Quantum Max Cut on a graph with 11 vertices and 21 edges

On 11 qubits, hᵢⱼ = (1 − SWAPᵢⱼ)/2 projects on a singlet. Bound the top eigenvalue λ of Σ hᵢⱼ over the 21 edges 1–2, 1–7, 1–11, 2–3, 2–10, 3–4, 3–6, 3–8, 4–5, 4–6, 4–11, 5–6, 5–9, 6–7, 6–10, 7–8, 7–11, 8–9, 8–11, 9–10, 10–11.

Bounds are rounded outwards (lower ones down, upper ones up). Percentages come from the printed bounds, and the share of λ that the matching achieves is rounded down.

Any state's score bounds λ from below. A maximum cut, {1,3,6,9,11} | {2,4,5,7,8,10}, misses 1–11, 2–10, 3–6, 4–5, 7–8, and scores 16/2 as a product state. Singlets on the matching 1–11, 2–10, 3–8, 4–6, 5–9 leave 1/4 on the other edges, and score 5 + 16/4 = 9.

From above, a star of d edges has Σh ≤ (d+1)/2, so the positive parts of 2⟨h⟩ − 1 form a fractional matching. Its dual, yᵢ + yⱼ ≥ 1 with y = 1/2 on every vertex, gives λ ≤ (21 + 5.5)/2 = 13.25.

Squares of Hermitian operators are nonnegative, and expand by h² = h and {hᵢⱼ, hᵢₖ} = (hᵢⱼ + hᵢₖ − hⱼₖ)/2. Images are under (1 5)(2 9)(3 8)(4 7)(6 11).
  (2 − (h₁,₂ + h₁,₇ + h₁,₁₁))² = 4 − 2(h₁,₂ + h₁,₇ + h₁,₁₁) − 0.5(h₂,₇ + h₂,₁₁ + h₇,₁₁), weight 30, 2 images
  (2 − (h₁,₂ + h₂,₃ + h₂,₁₀))² = 4 − 2(h₁,₂ + h₂,₃ + h₂,₁₀) − 0.5(h₁,₃ + h₁,₁₀ + h₃,₁₀), weight 33, 2 images
  (5 − 2(h₂,₃ + h₃,₄ + h₃,₆ + h₃,₈))² = 25 − 10(h₂,₃ + h₃,₄ + h₃,₆ + h₃,₈) − 2(h₂,₄ + h₂,₆ + h₂,₈ + h₄,₆ + h₄,₈ + h₆,₈), weight 6, 2 images
  (7 − 3(h₁,₇ + h₆,₇ + h₇,₈ + h₇,₁₁))² = 49 − 19.5(h₁,₇ + h₆,₇ + h₇,₈ + h₇,₁₁) − 4.5(h₁,₆ + h₁,₈ + h₁,₁₁ + h₆,₈ + h₆,₁₁ + h₈,₁₁), weight 3, 2 images
  (9 − 3(h₂,₁₀ + h₉,₁₀) − 4(h₆,₁₀ + h₁₀,₁₁))² = 81 − 28.5(h₂,₁₀ + h₉,₁₀) − 36(h₆,₁₀ + h₁₀,₁₁) − 6(h₂,₆ + h₂,₁₁ + h₆,₉ + h₉,₁₁) − 4.5h₂,₉ − 8h₆,₁₁, weight 2
  (9 − 3(h₁,₁₁ + h₈,₁₁ + h₁₀,₁₁) − 4h₄,₁₁ − 2h₇,₁₁)² = 81 − 27(h₁,₁₁ + h₈,₁₁ + h₁₀,₁₁) − 34h₄,₁₁ − 19h₇,₁₁ − 6(h₁,₄ + h₄,₈ + h₄,₁₀) − 3(h₁,₇ + h₇,₈ + h₇,₁₀) − 4.5(h₁,₈ + h₁,₁₀ + h₈,₁₀) − 4h₄,₇, weight 2, 2 images
The weighted sum is ≥ 0, with constant 2×30×4 + 2×33×4 + 2×6×25 + 2×3×49 + 2×81 + 2×2×81 = 1584. Dropping non-edges, each coefficient of −h should reach 126:
  1–2, 5–9: 30×2 + 33×2 = 126
  1–7, 4–5: 30×2 + 3×19.5 + 2×3 = 124.5, short by 1.5 each
  1–11, 5–6: 30×2 + 3×4.5 + 2×27 = 127.5
  2–3, 8–9: 33×2 + 6×10 = 126
  2–10, 9–10: 33×2 + 2×28.5 = 123, short by 3 each
  3–4, 7–8: 6×10 + 3×19.5 + 2×3 = 124.5, short by 1.5 each
  3–6, 8–11: 6×10 + 3×4.5 + 2×27 = 127.5
  3–8: 2×6×10 = 120, short by 6
  4–6, 7–11: 30×0.5 + 6×2 + 3×19.5 + 2×19 = 123.5, short by 2.5 each
  4–11, 6–7: 3×19.5 + 2×34 = 126.5
  6–10, 10–11: 2×36 + 2×27 = 126
Since h ≤ 1, λ ≤ (1584 + 23)/126 < 12.7540.

Diagonalization certifies 10.9379 ≤ λ ≤ 10.9380. Measured from the lower end, the stars are 21% off and these squares 17%. At level k of a hierarchy, a semidefinite program finds the best sum of squares of degree-k polynomials in Paulis or swaps:
  Pauli level 1 (30 moments): λ ≤ 15.5085, 42% off
  swap level 1 (540 moments, 0.3 s): λ ≤ 11.5472, 5.6% off
  Pauli level 2 (540 moments, 0.6 s): λ ≤ 11.2680, 3.0% off
  swap level 1 plus products of two edges (2990 moments, 25 s): λ ≤ 10.9436, 0.052% off

Uncertified ⟨h⟩ at swap level 1 (in brackets, the top eigenstate), for one edge of each symmetry class: 0.66 (0.52) on 1–2, 0.58 (0.63) on 1–7, 0.55 (0.65) on 1–11, 0.56 (0.46) on 2–3, 0.62 (0.62) on 2–10, 0.59 (0.65) on 3–4, 0.50 (0.60) on 3–6, 0.57 (0.50) on 3–8, 0.29 (0.10) on 4–6, 0.61 (0.45) on 4–11, 0.54 (0.53) on 6–10. The relaxation puts 17.794 on the 55 pairs within {1…11}, where a total spin ≥ 1/2 allows (11 − 1)(11 + 3)/8 = 17.5. That constraint alone gives 11.4405, closing 18% of the gap.

Total spin 11/2 scores 0. For each lower total spin S, the top eigenvalue, and its bound from swap level 1 with ⟨hS²⟩ = S(S+1)⟨h⟩ imposed:
  S = 9/2, irrep [10,1], dimension 11 − 1 = 10: x/2 ≈ 3.596, where x⁴ − 19x³ + 129x² − 369x + 374 = 0; bound 3.601
  S = 7/2, irrep [9,2], dimension 55 − 11 = 44: 6.484; bound 6.678
  S = 5/2, irrep [8,3], dimension 165 − 55 = 110: 8.540; bound 8.986
  S = 3/2, irrep [7,4], dimension 330 − 165 = 165: 10.137; bound 10.556
  S = 1/2, irrep [6,5], dimension 462 − 330 = 132: 10.938; bound 11.434
Only S = 1/2 has a bound reaching λ.

By the printed squares alone, the matching achieves 9/12.7540 ≥ 70.5% of λ. With an integral matching the star formula would read (21 + 5)/2 = 13, and the squares prove that too.